One hole at infinite repulsion on a graph of seven sites and ten bonds

Six electrons, at most one to a site, move with the hopping T for each spin, whose one-particle matrix is also called T. For this Hamiltonian H, enclose the lowest eigenvalue E₀, and compare it with the fully polarized states, for
  (a) T = −(2c₁†c₂ + 3c₂†c₃ + 2c₂†c₄ + 3c₂†c₅ + c₃†c₅ + 3c₃†c₆ + 2c₄†c₆ + 2c₄†c₇ + 3c₅†c₇ + 3c₆†c₇ + h.c.)
  (b) T = −(2c₁†c₂ + c₂†c₃ + c₂†c₄ + c₂†c₅ + c₃†c₅ + 2c₃†c₆ + c₄†c₆ + c₄†c₇ + 2c₅†c₇ + c₆†c₇ + h.c.)
  (c) T = −(c₁†c₂ + c₂†c₃ + c₂†c₄ + 2c₂†c₅ + 2c₃†c₅ + c₃†c₆ + c₄†c₆ + c₄†c₇ + c₅†c₇ + c₆†c₇ + h.c.)

Bounds are rounded outwards (lower ones down, upper ones up). Percentages come from the rounded numbers as printed.

(a) Split a state by the hole's site. Each hop maps one part unitarily onto another, so by Cauchy–Schwarz the energy is at least that of one particle whose amplitudes are the parts' norms, with every hopping negative (Nagaoka). For a positive vector, the least ratio of image to vector bounds that matrix from below. The negative hoppings map (6, 22, 20, 17, 20, 21, 21) to (−44, −166, −149, −128, −149, −157, −157), so E₀ ≥ −83/11 ≥ −7.5455.

Among polarized electrons the hole moves with −T. For the hole's amplitudes x in a polarized state, xᵀ(6 − T)x = (2/3)(3x₁ + x₂)² + (2/3)(x₂ + 3x₄ + x₆ + x₇)² + (1/6)(3x₂ + 6x₃ + x₅ + 3x₆)² + (1/48)(−2x₂ + 9x₅ + 7x₆ + 16x₇)² + (1/720)(−30x₂ − 29x₅ + 45x₆)² + (1/66)(11x₂ + 10x₅)² + (724/495)x₅², so no polarized state lies below −6.

Pair the electrons instead, in singlets (i,j) = (c†ᵢ↑c†ⱼ↓ + c†ⱼ↑c†ᵢ↓)/√2, and add up one pairing for each site of the hole:
hole | singlets | amplitude a
1 | (2,6)(3,5)(4,7) | 2
2 | (1,6)(3,5)(4,7) | 6
3 | (1,6)(2,5)(4,7) | 7
4 | (1,3)(2,5)(6,7) | 4
5 | (1,6)(2,3)(4,7) | 5
6 | (1,3)(2,5)(4,7) | 7
7 | (1,3)(2,5)(4,6) | 5
A hop moves one end of a singlet, and each loop of 2k sites by which two pairings differ gives their overlap a factor (−½)ᵏ⁻¹. The hops have the overlaps 1 on 1–2, 2–3, 2–5, 3–5, 3–6, 4–6, 4–7, 6–7; 1/4 on 2–4, 5–7. So ⟨H⟩ = −2Σ |Tᵢⱼ|·overlap·aᵢaⱼ/Σ aᵢ² = −2(24 + 126 + 12 + 90 + 35 + 147 + 56 + 40 + 75/4 + 105)/204 = −2615/408 ≤ −6.4093, and no ground state is fully polarized.

Hence −7.5455 ≤ E₀ ≤ −6.4093, a gap of 18% of the trial energy's depth below the spectrum's mean (at 0). Numerically (uncertified) E₀ ≈ −6.8983, so the lower bound has 57% of the slack.

(b) The negative hoppings map (11, 20, 20, 15, 20, 19, 19) to (−40, −77, −78, −58, −78, −74, −74), so E₀ ≥ −39/10 = −3.9.

For the hole's amplitudes x in a polarized state, xᵀ(3 − T)x = (1/3)(3x₁ + 2x₂)² + (1/3)(x₂ + 3x₃ + x₅ + 2x₆)² + (1/3)(x₂ + 3x₄ + x₆ + x₇)² + (1/9)(3x₂ + 2x₅ − 3x₆ − x₇)² + (20/9)(x₅ + x₇)² + (1/3)(x₆ + x₇)², so no polarized state lies below −3.

Pair the electrons instead:
hole | singlets | amplitude a
1 | (2,4)(3,7)(5,6) | 4
2 | (1,4)(3,7)(5,6) | 6
3 | (1,4)(2,7)(5,6) | 5
4 | (1,2)(3,7)(5,6) | 3
5 | (1,4)(2,3)(6,7) | −4
6 | (1,4)(2,7)(3,5) | 4
7 | (1,4)(2,3)(5,6) | −4
The hops have the overlaps 1 on 1–2, 2–3, 2–4, 3–6, 5–7; −1/2 on 2–5, 3–5, 4–7, 6–7; 1/4 on 4–6. So ⟨H⟩ = −2(48 + 30 + 18 + 12 + 10 + 40 + 3 + 6 + 32 + 8)/134 = −207/67 ≤ −3.0895, and no ground state is fully polarized.

Hence −3.9 ≤ E₀ ≤ −3.0895, a gap of 26% of the trial energy's depth below the spectrum's mean (at 0). Numerically E₀ ≈ −3.6177, so the upper bound has 65% of the slack.

(c) The negative hoppings map (5, 17, 16, 9, 19, 9, 10) to (−17, −68, −64, −36, −76, −35, −37), so E₀ ≥ −4.

For the hole's amplitudes x in a polarized state, xᵀ(3 − T)x = (1/3)(3x₁ + x₂)² + (1/3)(x₂ + 3x₃ + 2x₅ + x₆)² + (1/3)(x₂ + 3x₄ + x₆ + x₇)² + (1/15)(4x₂ + 5x₅ − 2x₆ + 3x₇)² + (1/210)(14x₂ − 2x₆ − 17x₇)² + (1/1218)(38x₆ + 29x₇)² + (25/29)x₆², so no polarized state lies below −3.

Pair the electrons instead:
hole | singlets | amplitude a
1 | (2,4)(3,5)(6,7) | 1
2 | (1,4)(3,5)(6,7) | 4
3 | (1,4)(2,5)(6,7) | 4
4 | (1,2)(3,5)(6,7) | 1
5 | (1,4)(2,3)(6,7) | 5
6 | (1,4)(2,5)(3,7) | 1
7 | (1,4)(2,3)(5,6) | 1
The hops have the overlaps 1 on 1–2, 2–3, 2–4, 2–5, 3–5, 3–6, 5–7; 1/4 on 4–6, 4–7; −1/2 on 6–7. So ⟨H⟩ = −2(4 + 16 + 4 + 40 + 40 + 4 + 1/4 + 1/4 + 5 − 1/2)/61 = −226/61 ≤ −3.7049, and no ground state is fully polarized.

Hence −4 ≤ E₀ ≤ −3.7049, a gap of 8.0% of the trial energy's depth below the spectrum's mean (at 0). Numerically E₀ ≈ −3.8081, so the lower bound has 65% of the slack.